Glauber dynamics of the Ising model with mixed couplings in a field on the two-leg ladder

Every site of the two-leg ladder (each site has 2 leg bonds and 1 rung bond) has a spin + or −. A configuration's weight has a factor 1/3 per leg bond with equal spins, 3/2 per rung bond with equal spins and 3 per +. At rate 1 each site is redrawn given the rest. Bound the generator's least nonzero decay rate Δ, for all large periodic systems whose length is a multiple of 6 cells.

All bounds and ranges are rounded outwards (lower limits down, upper ones up). The percentage width comes from the printed bounds.

Dobrushin's bound. A one-site difference between two coupled copies heals at rate 1. It spreads to a neighbour no faster than its influence, the total variation by which it changes that neighbour's law. So Δ ≥ 1 − Σ influence. Throughout, outside neighbours are treated as independent, even if shared or adjacent, which only adds cases. A site's law, as one neighbour (the partner) changes, with one row for each value of its odds:
other neighbours | odds +:− without the partner | P(+) if the partner is +, − | influence
leg bond:
leg +, rung + | 3:2 | 1/3, 9/11 | 16/33
leg +, rung − | 2:3 | 2/11, 2/3 | 16/33
leg −, rung + | 27:2 | 9/11, 81/83 | 144/913
leg −, rung − | 6:1 | 2/3, 18/19 | 16/57
rung bond:
leg ++ | 1:3 | 1/3, 2/11 | 5/33
leg +− | 3:1 | 9/11, 2/3 | 5/33
leg −− | 27:1 | 81/83, 18/19 | 45/1577
Here 1 − (2·16/33 + 1·5/33) is −4/33, so it fails.

Pairs. Minus the generator is a sum H of projectors hₓ = 1 − (conditional average over site x), which commute unless adjacent, so H² ≥ H + Σ{h,h′} over bonds. Also {h,h′} ≥ −c(h + h′), with c the two sites' maximal correlation given the rest. The largest distinct values:
bond | their odds without each other | joint weights | c²
leg | 3:2, 3:2 | [[9,18], [18,4]] | 288²/(27·22·27·22) = 256/1089
rung | 1:3, 1:3 | [[1,2], [2,9]] | 5²/(3·11·3·11) = 25/1089
So the largest c on each bond equals the largest influence, and this gains nothing on Dobrushin.

The coefficient of h may depend on the other sites, which h leaves alone. An exact check shows {h,h′} + ah + a′h′ ≥ 0 with these a, listed by the site's odds without its partner, for partner +, −:
leg bond: 3:2 → 0.399, 0.644; 27:2 → 0.154, 0.308; 6:1 → 0.265, 0.49; 2:3 → 0.399, 0.533
rung bond: 1:3 → 0.152, 0.152; 3:1 → 0.152, 0.152; 27:1 → 0.333, −0.03
Over its bonds, a site's a add up to 2·0.399 + 0.152 = 0.95 amid leg ++, rung +; 0.644 + 0.154 + 0.152 = 0.95 amid leg +−, rung +; 2·0.399 + 0.152 = 0.95 amid leg ++, rung −; 0.265 + 0.533 + 0.152 = 0.95 amid leg +−, rung −; 2·0.308 + 0.333 = 0.949 amid leg −−, rung +; 2·0.49 − 0.03 = 0.95 amid leg −−, rung −. The largest possible sum is 0.95, so Δ ≥ 0.05.

Clusters. A semidefinite program shares the products in H² among the bonds and the connected sets of k sites, so that each set's Σb{h,h′} + Σah is ≥ 0 for every boundary. Then Δ ≥ 1 − Σa, summed over the sets that contain a site.
k | shapes | boundary cases | Δ ≥ (each a constant) | Δ ≥ (each a depends on the neighbours) | unknowns in the latter | seconds
2 | 2 | 16 | fails (≈ −0.12) | 0.0518 | 14 | 0.05
3 | 2 | 60 | fails (≈ −0.020) | 0.0902 | 55 | 0.2
4 | 5 | 173 | 0.0454 | 0.113 | 125 | 2
5 | 6 | 482 | 0.0651 | 0.120 | 264 | 46
Without the positive products of non-neighbours, k = 5 gives 0.0892.

Upper bound. Δ ≤ ⟨H²⟩/⟨H⟩ for any test function. Take Σεₓuₓ, with u = 1, −1 on +, − and ε changing sign across leg bonds only. With dₓ = hₓuₓ, the ratio is 1 + 2Σ_bonds Re(ε*ε′)⟨dd′⟩/Σ_sites |ε|²⟨d²⟩. Each average lies between its extremes over all boundary conditions of a surrounding patch:
patch | ⟨d²⟩ | ⟨dd′⟩ leg | ⟨dd′⟩ rung | Δ ≤
6 sites (0.02 s) | 0.403 to 0.733 | 0.141 to 0.31 | −0.103 to −0.041 | 0.560
10 sites (0.03 s) | 0.456 to 0.649 | 0.166 to 0.257 | −0.0912 to −0.0507 | 0.411
14 sites (0.07 s) | 0.539 to 0.635 | 0.18 to 0.229 | −0.0878 to −0.0672 | 0.328
20 sites (2 s) | 0.561 to 0.602 | 0.193 to 0.212 | −0.0805 to −0.0719 | 0.240
Per cell, the last is 1 + (−4·0.193 − 2·0.0719)/(2·0.602). So 0.120 ≤ Δ ≤ 0.240, a width of 50% of the upper bound.